Free energy of the Ising ferromagnet on the quartz net with two types of bond

The infinite quartz net has sites A, B and C in each cell (x,y,z). With a bare letter meaning cell 0, the bonds of type 1 are the translates of A–B(−1,0,0), A–C(−1,0,−1) and B–C; those of type 2 are the translates of A–B, A–C(0,−1,−1) and B–C(0,−1,0). Each site has a spin + or −, and δᵢⱼ is 1 for equal spins and 0 otherwise. The Boltzmann weight has a factor (4/3)^δᵢⱼ for each bond of type 1 and (5/3)^δᵢⱼ for each bond of type 2. Up to a shift of the energy's zero, that is H = −ΣJσᵢσⱼ with βJ₁ = 0.144 and βJ₂ = 0.255. Z sums these weights on a box of N sites with free boundaries. Bound p = lim (ln Z)/N, which is −βf per site.

Bounds are rounded outwards (lower ones down, upper ones up). Gaps and percentages come from the printed numbers.

The best product state found is uniform. By Gibbs–Bogoliubov, p is at least any state's entropy plus its mean log weight, here ln 2 + (1/2) ln(4/3) + (1/2) ln(5/3), so p ≥ 1.0924.

Order the sites by z, then y, then x, then letter, and write the weight as a product of one factor W per site, which depends on that site and on a few earlier ones, its shield. Summing over the last site turns its W into a number R(shield), and so on backwards, so each site multiplies Z by between min R and max R. Moving a positive factor from some sites in one W to their translates in another leaves p unchanged, and can make R more even. Each site is numbered 0, and its shield 1, 2, … is the first k of its list, but always includes those before the semicolon, with which it interacts.
A: B(−1,0,0), C(−1,0,−1), C(0,−1,−1); C(0,−1,0), C(1,−1,−1), C(0,0,−1), C(1,−1,0), C(1,0,−1), C(−1,1,−1), C(2,−1,−1), C(0,1,−1), C(−1,0,0)
B: A, C(0,−1,0); C(1,−1,−1), C(0,0,−1), C(1,−1,0), C(1,0,−1), C(−1,1,−1), C(2,−1,−1), C(0,1,−1), C(−1,0,0), C(2,−1,0), C(−1,0,−1)
C: B; C(1,−1,0), C(0,0,−1), C(−1,1,−1), C(1,0,−1), C(0,1,−1), C(−1,0,0), C(2,−1,0), C(0,−1,0), C(−1,0,−1), C(−1,2,−1), C(1,1,−1)
Shield states are listed up to reversing all spins.

With nothing moved, only the sites that interact with site 0 matter.
A: W = (4/3)^(δ₀₁ + δ₀₂) · (5/3)^δ₀₃, so R(+++) = 80/27 + 1 = 107/27, R(++−) = 16/9 + 5/3 = 31/9, R(+−+) = R(+−−) = 20/9 + 4/3 = 32/9.
B: W = (5/3)^(δ₀₁ + δ₀₂), so R(++) = 25/9 + 1 = 34/9, R(+−) = 2×5/3 = 10/3.
C: W = (4/3)^δ₀₁, and R = 4/3 + 1 = 7/3 always.
Hence 31/9 × 10/3 × 7/3 ≤ e^(3p) ≤ 107/27 × 34/9 × 7/3, and 1.096 ≤ p ≤ 1.185.

At k = 2, move factors from 2,3 of A to 0,2 of C.
A: W = (4/3)^(δ₀₁ + δ₀₂) · (5/3)^δ₀₃ · (18/19)^δ₂₃, so R(+++) = 160/57 + 18/19 = 214/57, R(++−) = 16/9 + 5/3 = 31/9, R(+−+) = 20/9 + 4/3 = 32/9, R(+−−) = 24/19 + 40/19 = 64/19.
B: W = (5/3)^(δ₀₁ + δ₀₂), so R(++) = 25/9 + 1 = 34/9, R(+−) = 2×5/3 = 10/3.
C: W = (4/3)^δ₀₁ · (19/18)^δ₀₂, so R(++) = 38/27 + 1 = 65/27, R(+−) = 4/3 + 19/18 = 43/18.
Hence 64/19 × 10/3 × 43/18 ≤ e^(3p) ≤ 214/57 × 34/9 × 65/27, and 1.096 ≤ p ≤ 1.177.

At k = 4, move factors from 1,2 of A to 0,4 of B; 1,3 of A to 0,3 of B; 2,3 of A to 0,2 of C; 3,4 of A to 3,0 of C and 1,2 of B to 0,4 of A.
A: W = (4/3)^(δ₀₁ + δ₀₂) · (5/3)^δ₀₃ · (36/37)^δ₁₂ · (14/15)^(δ₁₃ + δ₂₃) · (39/40)^δ₃₄ · (10/9)^δ₀₄, so R(++++) = 2.721 + 0.826 = 3.547, R(+++−) = 2.511 + 0.942 = 3.453, R(++−+) = 1.922 + 1.622 = 3.544, R(++−−) = 1.686 + 1.757 = 3.443, R(+−++) = R(+−−−) = 2.247 + 1.213 = 3.460, R(+−+−) = R(+−−+) = 2.074 + 1.383 = 3.457.
B: W = (5/3)^(δ₀₁ + δ₀₂) · (37/36)^δ₀₄ · (15/14)^δ₀₃ · (9/10)^δ₁₂, so R(++++) = 2.753 + 0.900 = 3.653, R(+++−) = 2.679 + 0.925 = 3.604, R(++−+) = 2.5694 + 0.9643 ≈ 3.534, R(++−−) = 2.500 + 0.991 = 3.491, R(+−++) = R(+−−−) = 1.835 + 1.667 = 3.502, R(+−+−) = R(+−−+) = 1.786 + 1.713 = 3.499.
C: W = (4/3)^δ₀₁ · (15/14)^δ₀₂ · (40/39)^δ₀₃, so R(++++) = R(+++−) = 1.465 + 1 = 2.465, R(++−+) = R(++−−) = 1.4286 + 1.0256 ≈ 2.454, R(+−++) = R(+−+−) = 1.368 + 1.071 = 2.439, R(+−−+) = R(+−−−) = 1.333 + 1.099 = 2.432.
Hence, rounding outwards, 3.443 × 3.491 × 2.432 ≤ e^(3p) ≤ 3.547 × 3.653 × 2.466, and 1.125 ≤ p ≤ 1.155.

At k = 5, move factors from 1,2 of A to 0,4 of B; 1,3 of A to 0,3 of B; 2,3 of A to 0,2 of C; 2,4 of A to 4,0 of C; 3,4 of A to 3,0 of C; 1,2 of B to 0,4 of A and 2,3 of B to 0,5 of C.
A: W = (4/3)^(δ₀₁ + δ₀₂) · (5/3)^δ₀₃ · (26/27)^δ₁₂ · (14/15)^δ₁₃ · (27/29)^δ₂₃ · (62/63)^δ₂₄ · (33/34)^δ₃₄ · (17/15)^δ₀₄, so R(+++++) = R(++++−) = 3.483, R(+++−+) = R(+++−−) = 3.428, R(++−++) = R(++−+−) = 3.489, R(++−−+) = R(++−−−) = 3.427, R(+−+++) = R(+−++−) = 2.281 + 1.208 = 3.489, R(+−+−+) = R(+−+−−) = 3.429, R(+−−++) = R(+−−+−) = 3.476, R(+−−−+) = R(+−−−−) = 1.1857 + 2.2397 ≈ 3.425.
B: W = (5/3)^(δ₀₁ + δ₀₂) · (27/26)^δ₀₄ · (15/14)^δ₀₃ · (15/17)^δ₁₂ · (40/41)^δ₂₃, so R(+++++) = R(++++−) = 2.6605 + 0.8608 ≈ 3.521, R(+++−+) = R(+++−−) = 3.456, R(++−++) = R(++−+−) = 3.491, R(++−−+) = R(++−−−) = 3.433, R(+−+++) = R(+−++−) = 3.521, R(+−+−+) = R(+−+−−) = 3.516, R(+−−++) = R(+−−+−) = 1.689 + 1.742 = 3.431, R(+−−−+) = R(+−−−−) = 3.435.
C: W = (4/3)^δ₀₁ · (29/27)^δ₀₂ · (63/62)^δ₀₄ · (34/33)^δ₀₃ · (41/40)^δ₀₅, so R(+++++) = 1.537 + 1 = 2.537, R(++++−) = 2.524, R(+++−+) = 2.529, R(+++−−) = 2.517, R(++−++) = 2.522, R(++−+−) = 2.511, R(++−−+) = 2.515, R(++−−−) = 2.505, R(+−+++) = 2.505, R(+−++−) = 2.497, R(+−+−+) = 2.499, R(+−+−−) = 2.492, R(+−−++) = 2.495, R(+−−+−) = 2.489, R(+−−−+) = 2.491, R(+−−−−) = 1.333 + 1.153 = 2.486.
Hence, rounding outwards, 3.425 × 3.430 × 2.485 ≤ e^(3p) ≤ 3.490 × 3.522 × 2.537, and 1.124 ≤ p ≤ 1.147.

Next, arbitrary moved factors are optimized for each side separately, the lower one by a local search. The upper bound is then the Markov entropy decomposition, which replaces the entropy per site by that of a site given its shield. Gaps are relative to Δ = p − 1.0924, the gain over uniformly random states, which is 0.0427 at the midpoint of the best bounds.
k | shield states | p ≥ | p ≤ | gap/Δ | time
1 | 7 | 1.096 | 1.185 | 208% | 0.05 s
2 | 8 | 1.100 | 1.170 | 164% | 0.05 s
3 | 12 | 1.105 | 1.167 | 145% | 0.06 s
4 | 24 | 1.127 | 1.144 | 40% | 0.07 s
6 | 96 | 1.1327 | 1.1381 | 13% | 0.1 s
8 | 384 | 1.1340 | 1.1364 | 5.6% | 0.2 s
10 | 1,536 | 1.1345 | 1.1357 | 2.8% | 0.8 s
12 | 6,144 | 1.13469 | 1.13543 | 1.7% | 10 s

Adding C(0,−1,0) for A, C(0,0,−1) for B and C(−1,1,−1) for C at k = 4 divides the gap by 3.6, while adding C(1,−1,−1) for B and C(0,0,−1) for C at k = 3 removes 11% of it. The Bethe approximation, 1.13498, is not excluded by the bounds. At k = 8, the upper bound is 1.185 with nothing moved, no better with one-site factors, 1.1366 with pairs, no better with triples and 1.1364 with four-site factors, as with all factors.

The local distribution that attains the k = 12 upper bound has, uncertified, ⟨δᵢⱼ⟩ = 0.575 on type 1 and ⟨δᵢⱼ⟩ = 0.628 on type 2, against 0.500 and 0.500 in the product state. With the weight (5/3)^(δᵢⱼ) changed to w^(δᵢⱼ), the bounds on p are these.
w | product state ≥ | k = 8 ≥ | k = 8 ≤
6/5 | 0.928 | 0.94248 | 0.94278
4/3 | 0.980 | 1.00116 | 1.00183
3/2 | 1.039 | 1.0698 | 1.0713
5/3 | 1.092 | 1.1340 | 1.1364
2 | 1.183 | 1.2509 | 1.2556
5/2 | 1.320 | 1.4034 | 1.4127
4 | 1.713 | 1.758 | 1.780